The vertical singlet–triplet gap of 1H-benzotriazole, by partitioning

1H-Benzotriazole, C₆H₅N₃, has the SMILES c1ccc2[nH]nnc2c1, whose order numbers its heavy atoms. It is held planar, with these (y, z) in Å: C1 (0.94, −1.63), C2 (−0.48, −1.72), C3 (−1.28, −0.59), C4 (−0.62, 0.65), N5 (−1.03, 1.95), N6 (0.05, 2.79), N7 (1.13, 2.09), C8 (0.78, 0.75), C9 (1.58, −0.40). Hydrogens lie on the outer bisectors, with C–H = 1.09 Å and N–H = 1.01 Å. Ĥ is the Coulomb Hamiltonian of 8 of its 10 valence π electrons (54 electrons in all are frozen) in 8 orbitals: π₂² π₃² π₄² π₅² of Hartree–Fock (RHF) in 6-31G, and the 4 virtual π combinations closest to the STO-3G space. Its rounded integrals define a finite-basis problem, not the continuum one. Energies are in mEh, with totals counted from E(RHF) = −393.238 Eh. The Fock levels are π₂ −500 (19% each on C1 and C2), π₃ −457 (32% on N7), π₄ −344, π₅ −332 (25% on C3), π₆ 149 (29% on N6), π₇ 227, π₈ 266 (23% on N7) and π₉ 443 (19% on C8). Percentages are uncertified weights of orbitals on atoms and, below, of vectors in excitations i → a of the RHF determinant (only the largest are listed). The active orbitals are then relaxed to minimize the mean energy of the two states below (CASSCF), and keep their names.

Bound G = E(triplet) − E(singlet) between the lowest states of each spin in these orbitals (labels in Cs), from growing sets of perturbatively selected configurations. Bounds are rounded outwards. Widths are taken from the printed bounds; other table entries, intermediate steps and diagnostics use unrounded values.

As an exception, the bounds on G come from the printed bounds on the two energies. The Ritz bound U is rounded up.

Each set starts from the heaviest configuration in its spin's lowest state, as found by an untimed diagonalization. The kept configurations give a Ritz bound U, with residual r. Replacing Ĥ's block among the others by anything smaller gives a lower bound, as a small Schur complement. Two choices are a flat floor q, and a scaled diagonal U + κ(D − U), with D each configuration's mean energy. The best q and κ are found from that whole block, and proved by Cholesky factorizations. For small r, the scaled bound is usually about U − e₂/κ, where e₂ = Σr²/(D − U) is the second-order correction.

The singlet (1764 ¹A′ states) starts from RHF's occupations. Its largest second-order terms are 10.4 (π₄ π₅ → π₆ π₇), 5.12 (π₄² → π₆²) and 4.88 (π₅² → π₇²). With a residual norm of 257.82 and q = 94, the flat bound is 47.95 − √(46.05² + 257.82²) ≈ −214.0.
kept | ms | U | ‖r‖ | q | flat bound | e₂ | κ | scaled bound | state that limits κ
1 | 1600 | 2.0 | 258 | 94 | −214.0 | 86.1 | 0.19 | −191.2 | 21% π₅ → π₆
6 | 1600 | −17.9 | 234 | 96 | −203.9 | 62.5 | 0.22 | −175.1 | 21% π₅ → π₆
29 | 1600 | −52.7 | 176 | 116 | −177.7 | 31.4 | 0.31 | −138.8 | 23% π₅ → π₆
107 | 1400 | −82.4 | 103 | 176 | −134.5 | 7.47 | 0.46 | −101.3 | 19% π₅ → π₆
314 | 1700 | −88.4 | 68.5 | 304 | −103.9 | 2.86 | 0.52 | −94.7 | 1.8% π₂² π₃ → π₇ π₈²
794 | 2900 | −91.29 | 29.7 | 421 | −93.36 | 0.475 | 0.65 | −92.09 | 2.1% π₂ π₅² → π₆² π₉
With 314 kept, the scaled bound is 2.9 under the uncertified −91.831, and the flat one 12. Plain U − e₂ is no bound: with 1 kept it gives −84.1, above that −91.831.

The triplet (2352 ³A′ states) starts from π₅ → π₆. Left outside is a state that is 63% π₄ → π₆, too low for a useful κ. With a residual norm of 255.54 and q = 68, the flat bound is 129.88 − √(61.88² + 255.54²) ≈ −133.1.
kept | ms | U | ‖r‖ | q | flat bound | e₂ | κ | scaled bound | state that limits κ
1 | 1800 | 191.8 | 256 | 68 | −133.1 | – | – | – | 63% π₄ → π₆
9 | 2100 | 145.2 | 245 | 134 | −115.5 | – | – | – | 57% π₄ → π₇
33 | 5200 | 111.1 | 219 | 277 | −46.4 | 55.4 | 0.28 | −21.3 | 17% π₄ π₅ → π₆²
131 | 5600 | 76.7 | 169 | 296 | −33.0 | 28.2 | 0.36 | 1.9 | 13% π₅² → π₆ π₇
399 | 3400 | 53.8 | 111 | 399 | 12.1 | 9.67 | 0.49 | 31.5 | 2.1% π₃ π₄² π₅ → π₇² π₈²
1058 | 6500 | 44.3 | 53.1 | 617 | 38.4 | 1.70 | 0.62 | 41.1 | 2.7% π₃ π₄² π₅ → π₇² π₈²
With 399 kept, the scaled bound is 11 under the uncertified 42.263, and the flat one 30. Plain U − e₂ is no bound: with 33 kept it gives 55.7, above that 42.263. Ignoring the signs outside the kept 399, as Gershgorin's discs do, would cut κ from 0.49 to −1.49.

Row by row, with the better lower bound, G lies in [−135.1, 383.0], [−97.6, 320.3], [31.4, 249.9], [84.3, 178.0], [119.9, 148.5] and [132.39, 136.39]. The last is [3.60, 3.72] eV, with a width of 3.0% of the uncertified |G| = 134.1 mEh. In this space the singlet is lower, as row 3 is the first to show.